Weighted clusters for the spin-1/2 XXZ model on the J₁–J₂ pyrochlore lattice, J = (1, 1), Δ = −0.25

Spins 1/2 sit on the infinite J₁–J₂ pyrochlore lattice. Its 3D cell has four sites (A1 to A4), and A2(0,0,1) is A2 shifted by (0,0,1) cells. Each cell's 36 bonds form two symmetry classes:
class 1, J₁ = 1: A1–A2, A1–A2(0,0,1), A1–A3, A1–A3(1,0,0), A1–A4, A1–A4(0,1,0), A2–A3(1,0,0), A2–A3(0,0,−1), A2–A4(0,1,0), A2–A4(0,0,−1), A3–A4, A3–A4(−1,1,0) (first neighbours, making a connected net)
class 2, J₂ = 1: A1–A2(−1,0,0), A1–A2(0,−1,0), A1–A2(1,0,1), A1–A2(0,1,1), A1–A3(0,1,0), A1–A3(0,0,−1), A1–A3(1,−1,0), A1–A3(1,0,1), A1–A4(1,0,0), A1–A4(0,0,−1), A1–A4(−1,1,0), A1–A4(0,1,1), A2–A3, A2–A3(0,1,0), A2–A3(1,0,−1), A2–A3(1,−1,−1), A2–A4, A2–A4(1,0,0), A2–A4(0,1,−1), A2–A4(−1,1,−1), A3–A4(−1,0,0), A3–A4(0,1,0), A3–A4(−1,0,−1), A3–A4(0,1,1) (second neighbours, making a connected net)
H = Σ J (SˣᵢSˣⱼ + SʸᵢSʸⱼ + Δ SᶻᵢSᶻⱼ) counts each bond once, with Δ = −0.25 and ħ = 1. Bound the ground-state energy per site, e.

Bounds are rounded outwards (lower ones down, upper ones up), and a tiny safety margin can shift even round values. Gaps and percentages come from the printed numbers.

Let t₁, t₂ be the means of ⟨SˣSˣ + SʸSʸ⟩ over each class and z₁, z₂ those of ⟨SᶻSᶻ⟩ over each class. Then e = 3t₁ + 6t₂ − 0.75 z₁ − 1.5 z₂. One bond splits by its total Sᶻ, with levels −0.4375, 0.5625, −0.0625. Term by term, e ≥ −9 × 0.4375 = −3.9375.

Any state bounds e from above. These repeat a unit along the given cell vectors, perhaps with commuting or disjoint gates on top, so that interval arithmetic can evaluate them on the infinite lattice.
optimized unit | repeated by | e ≤
16 unentangled spins | (2,−2,2) (1,0,0) (0,1,1) | −0.8106
16 spins with 144 commuting gates exp(−iθSᶻSᶻ), one a bond, in local axes | (2,−2,2) (1,0,0) (0,1,1) | −0.8321
one 16-site cluster | (2,−2,2) (1,0,0) (0,1,1) | −0.8203
one 16-site cluster joined by four 4-site gates | (2,−2,2) (1,0,0) (0,1,1) | −0.8250

For Anderson's cluster bound, spread one cell's total couplings, 12 for t₁, 24 for t₂, −3 for z₁ and −6 for z₂, over the matching terms in a cluster, to make an operator W. Averaged over its symmetry copies, ⟨W⟩ = 4e in the ground state, so e ≥ λ/4 for its lowest eigenvalue λ. The weights can be tuned, and other terms added with weights that cancel over equivalent places, since neither changes that average. These are six of 50 clusters tried with tuned weights, each the best trade-off of bound and simplicity in its size range, except V, picked as a weaker contrast:
I, a class-1 bond with two of its 26 neighbours: A1, A2, A3(0,1,0), A4(1,0,0)
II, a triangle with four of its 33 neighbours: A1, A2, A4, A3, A3(1,0,0), A2(0,−1,0), A4(0,0,−1)
III, a triangle with six of its 33 neighbours: A1, A2, A4, A3, A3(1,0,0), A2(0,−1,0), A4(0,0,−1), A3(0,0,−1), A3(1,−1,0)
IV, a class-1 triangle with nine of its 31 neighbours: A1, A2, A4(0,1,0), A3, A3(0,1,0), A3(0,0,−1), A2(−1,0,0), A1(−1,1,0), A1(−1,0,−1), A2(−1,1,0), A4(−1,1,0), A4(−1,1,−1)
V, a class-2 triangle with nine of its 39 neighbours: A1, A2(−1,0,0), A3(0,0,−1), A2, A3, A1(−1,0,−1), A4, A4(0,1,0), A4(0,0,−1), A4(−1,1,0), A4(−1,0,−1), A4(−1,1,−1)
VI, a class-1 bond with ten of its 26 neighbours and two further sites: A1, A2, A3(1,0,0), A4(0,1,0), A3, A4, A3(0,0,−1), A4(0,0,−1), A3(0,−1,−1), A4(−1,0,−1), A2(−1,0,0), A2(0,−1,0), A1(−1,0,−1), A1(0,−1,−1)

The table has certified lower bounds on e, with the number of free weights in brackets. The gap is from a row's best bound to the best trial state's energy, relative to that energy's magnitude, 0.8321.
cluster | sites | bonds by class | equal weights | tuned weights | added pair terms | added four-site terms | gap | seconds
I | 4 | 1+4 | −1.3126 | none free | none free | none free | 58% | <0.1
II | 7 | 8+8 | −1.4222 | −1.0895 (14) | none free | −1.0598 (45) | 27% | 0.5
III | 9 | 12+10 | −1.5188 | −1.0559 (20) | −1.0454 (28) | not run | 26% | 0.9
IV | 12 | 18+24 | −0.9756 | −0.9733 (2) | none free | −0.9539 (14) | 15% | 2
V | 12 | 18+18 | −1.3749 | −1.0060 (4) | −0.9993 (6) | −0.9727 (40) | 17% | 8
VI | 14 | 23+28 | −1.0766 | −0.9534 (28) | −0.9507 (42) | not run | 14% | 17
On VI, tuned weights close 50% of the gap from −1.0766 and added pair terms 1.1%.

Number the sites of II from 1 to 7. Each row's terms share its weight evenly.
for | terms | equal weight | mean in a ground state of that W | tuned weight
t₁ | 1–2, 1–3 | 3 | −0.008 | 4
t₁ | 1–4, 1–5 | 3 | 0.014 | 3.26
t₁ | 2–5, 3–4 | 3 | 0.209 | 2.84
t₁ | 2–7, 3–6 | 3 | −0.252 | 1.9
t₂ | 1–6, 1–7 | 6 | −0.044 | 12.73
t₂ | 2–3 | 3 | −0.285 | 1.67
t₂ | 2–4, 3–5 | 6 | −0.352 | 1.89
t₂ | 4–6, 5–7 | 6 | −0.324 | 2.58
t₂ | 6–7 | 3 | −0.290 | 5.13
z₁ | 1–2, 1–3 | −0.75 | −0.001 | −0.71
z₁ | 1–4, 1–5 | −0.75 | 0.003 | −1.51
z₁ | 2–5, 3–4 | −0.75 | 0.010 | −0.68
z₁ | 2–7, 3–6 | −0.75 | −0.041 | −0.1
z₂ | 1–6, 1–7 | −1.5 | −0.007 | −4.25
z₂ | 2–3 | −0.75 | −0.084 | −0.14
z₂ | 2–4, 3–5 | −1.5 | −0.118 | 0.53
z₂ | 4–6, 5–7 | −1.5 | −0.095 | −0.67
z₂ | 6–7 | −0.75 | −0.072 | −1.47
Equal weights let t₂ be −0.352 on 2–4 but −0.044 on the equivalent 1–6. Tuning gives these two terms the weights 0.95 and 6.4, and both means become −0.159 in a mixture of the tuned W's lowest states. For total Sᶻ = 1/2, 3/2, 5/2, 7/2, W's lowest levels are −4.3592, −4.1094, −3.3465, −2.2500. With these rounded weights, interval Cholesky factorization proves W ≥ −4.3592, so e ≥ −1.0898. The table's −1.0895 comes from a separate certificate, with the weights tuned to seven decimals.

The best lower bound is the table's entry for VI with added pair terms, whose certificate isn't printed. So −0.9507 ≤ e ≤ −0.8321, which is 0.0215 to 0.1401 below the unentangled state's −0.8106.
uncertified mean | optimum of cluster VI | best trial state | difference × coefficient in e
t₁ | −0.0808 | −0.0413 | 0.1185
t₂ | −0.1278 | −0.1190 | 0.0528
z₁ | −0.0144 | 0.0011 | −0.0116
z₂ | −0.0320 | −0.0046 | −0.0411
The last column adds up to 0.1186, which is cluster VI's gap.

Retuning cluster IV, without added terms, at other values of Δ gives these bounds, beside its uncertified means:
Δ | e ≥ | t₁ | t₂ | z₁ | z₂
−0.85 | −1.9126 | 0.00 | 0.00 | 0.25 | 0.25
−0.65 | −1.4626 | 0.00 | 0.00 | 0.25 | 0.25
−0.45 | −1.0126 | 0.00 | 0.00 | 0.25 | 0.25
−0.05 | −1.0391 | −0.08 | −0.14 | −0.02 | −0.05
0.15 | −1.1156 | −0.08 | −0.14 | −0.03 | −0.05
0.55 | −1.2896 | −0.07 | −0.14 | −0.03 | −0.06
Used as a trial state at another Δ, the original ground state has energy e + (3z₁ + 6z₂)(Δ + 0.25), which can't be below that row's bound. Since e ≤ −0.8321, Δ = 0.55 gives 3z₁ + 6z₂ ≥ (−1.2896 + 0.8321)/0.8 ≥ −0.572 and Δ = −0.45 gives 3z₁ + 6z₂ ≤ (−1.0126 + 0.8321)/(−0.2) ≤ 0.903.